A moment bootstrap for the Hubbard model on the Laves graph at n = 1

Spin-½ electrons move on an infinite three-dimensional lattice with sites A, B, C and D in each cell. Each cell's bonds, with the far end's cell offset in brackets, are A–B, A–C, A–D, B–C(1,0,0), C–D(0,1,0), D–B(0,0,1). Each site has three bonds.

  H = −Σ_bonds t T_ij + Σ_sites (U/2) q_i²,

with T_ij = Σ_σ (c†_iσ c_jσ + h.c.) and q_i = n_i − 1. Here t = 1 and U = 16. There is n = 1 electron per site, and e is the ground-state energy per site. Which families of operators raise the lower bound on e most?

Bounds on e are rounded outwards (lower ones down, upper ones up), and a tiny safety margin can shift even round values. Gaps and percentages come from the rounded bounds.

For any operators O_a, the matrix ⟨O_a† O_b⟩ is positive semidefinite. The expectation values (moments) of a ground state averaged over the symmetries of H, particle–hole included, obey this. So the least energy of all symmetric moments that do, and that have the given density, is a lower bound, which a sum of squares certifies. Sites are named by position, so B100 is site B of cell (1,0,0). The equation of motion
  [c↑(A000), H] = 16(n↓(A000) − ½) c↑(A000) − [c↑(B000) + c↑(C000) + c↑(D000)]
suggests which O to try.

Positive density matrices on single bonds, kept throughout, give e ≥ −1.0001. At that optimum the amplitudes g = ⟨c†_i↑ c_j↑⟩ around a site have Σg² = 3 × 0.300² ≈ 0.270, above Pauli's limit ⟨n↑⟩(1 − ⟨n↑⟩) = 0.500 × 0.500 ≈ 0.250. Operators are taken from windows: those of radius 0 to 3, counted in bonds, around the sites A000 B000 hold 2, 6, 14 and 30 sites. Taking as O every c_i and c†_i in the largest window gives −0.9803. That optimum has Σg² = 3 × 0.263² ≈ 0.208. The site is empty, spin up, spin down or doubly occupied with probabilities 0.037, 0.463, 0.463 and 0.037, for which Cauchy–Schwarz allows 0.463(√0.037 + √0.037)² ≈ 0.069, so no state has these moments. Adding b_iσ = (2n_i,−σ − 1)c_iσ gives −0.3501. With windows of radius 0, 1, 2 and 3 this bound is −1.0001, −0.3589, −0.3509 and −0.3501.

Upper bounds come from trial states. Uncorrelated sites, filled at random so as to minimize just the on-site terms, have energy 0. A Hartree–Fock state in a doubled cell (local spins up to 0.49, hardly any net spin) gives e ≤ −0.1849. Separate rods holding 5/6 of the bonds, in matrix-product states of bond dimension 120, give e ≤ −0.1933. A gap is the distance from a lower bound to −0.1933, relative to the energy 0.1933 gained over the uncorrelated sites.

Each round now tries every remaining family and keeps the best. One-site operators fill the window of radius 3, and the others that of radius 2, which has 13 bonds. Here a pair i, j is a bond; a triple i, j, k is any three connected sites; l is two bonds from i; S is the spin. Adjoints and all spin components are included. The 4-site ρ is the density matrix of the sites A000 B000 C000 D000. A ground state also has ⟨[H, O]⟩ = 0, which is tried for number-conserving O of low degree whose equation needs no new moments. Trials above a size limit were skipped. Each entry is the rise of the rounded lower bound, in percent of the distance 0.1568 from −0.3501 to the upper bound, and 0 stands for anything under 0.05.
family | new moments at first | round 1 | round 2 | round 3 | round 4 | round 5
{n_i, n_i², S_i, c†_i c_j} | 153 | 0 | 0 | 0 | 0 | 0
{c_i c_i, c_i c_j} | 51 | 0 | 0 | 0 | 0 | 0
q_i c_j | 72 | 12.8 | 0.2 | 0.1 | 0.1 | 0.1
S_i c_j | 92 | 53.8 | kept | kept | kept | kept
c†_i c_j c_j | 72 | 1.4 | 0.1 | 0 | 0 | 0.1
S_i S_j | 35 | 0 | 0 | 0 | 0 | 0
q_i q_j | 13 | 0 | 0 | 0 | 0 | 0
S_i b_j | 92 | 50.0 | 8.2 | kept | kept | kept
c†_i c_j c_k | 749 | 4.7 | 3.8 | 2.4 | not tried | not tried
q_i q_j c_k | 248 | 0 | 0 | 0 | 0 | 0.1
c_i c_l | 48 | 0 | 0 | 0 | 0 | 0
S_i c_l | 190 | 8.5 | 5.4 | 5.9 | kept | kept
4-site ρ | 105 | 38.3 | 2.7 | 3.3 | 0.3 | kept
⟨[H, O]⟩ = 0 | 0 | 0 | 0 | 0 | 0 | 0
Most of what S_i b_j offered in round 1 is also supplied by S_i c_j. Most of what 4-site ρ offered in round 1 is also supplied by S_i c_j.

In the ladder each row adds to those above it. The last columns are some uncertified means at one optimum. Sums and limits use their unrounded values.
added | moments | largest matrix | seconds for this solve alone | lower bound | gap | q_i² | T_ij | S_i·S_j | Σg² | its Cauchy–Schwarz limit
bonds only | 7 | 4 | <0.1 | −1.0001 | 417% | 0.100 | 1.200 | −0.675 | 0.270 | 0.090
c_i | 24 | 30 | <0.1 | −0.9803 | 407% | 0.075 | 1.053 | −0.694 | 0.208 | 0.069
b_i | 55 | 60 | <0.1 | −0.3501 | 81% | 0.038 | 0.438 | −0.537 | 0.036 | 0.037
S_i c_j | 147 | 86 | <0.1 | −0.2658 | 38% | 0.033 | 0.353 | −0.394 | 0.023 | 0.032
S_i b_j | 294 | 112 | 0.2 | −0.2530 | 31% | 0.031 | 0.333 | −0.410 | 0.021 | 0.030
S_i c_l | 637 | 148 | 0.8 | −0.2437 | 26% | 0.030 | 0.323 | −0.384 | 0.020 | 0.029
4-site ρ | 729 | 148 | 1 | −0.2432 | 26% | 0.030 | 0.322 | −0.383 | 0.019 | 0.029
c†_i c_j c_j | 891 | 174 | 2 | −0.2430 | 26% | 0.030 | 0.322 | −0.383 | 0.019 | 0.029
A spin with three neighbours has Σ_j S_i·S_j ≥ −1.25. In the row 'S_i b_j', a site holds a spin with probability 0.969, which allows −1.211, yet the sum is −1.229. The later rows respect this to 0.01.

From the bound −0.2430 after round 5, leaving out S_i b_j costs 0.0110; S_i c_j costs 0.0108; c_i costs 0.0102; b_i costs 0.0063; S_i c_l costs 0.0046; 4-site ρ costs 0.0007; c†_i c_j c_j costs 0.0002.

The gap 0.0497 of the best bound splits among the terms of H by the difference of their uncertified means:
term | coefficient per site | mean in the bound | in the best trial state | part of the gap
q_i² | 8 | 0.02993 | 0.02305 | −0.055
T_ij | −1.5 | 0.32159 | 0.25182 | 0.105

Result: −0.2430 ≤ e ≤ −0.1933, a gap of 26%. The best mean-field energy found, −0.1849, is too high by 0.0084 to 0.0581.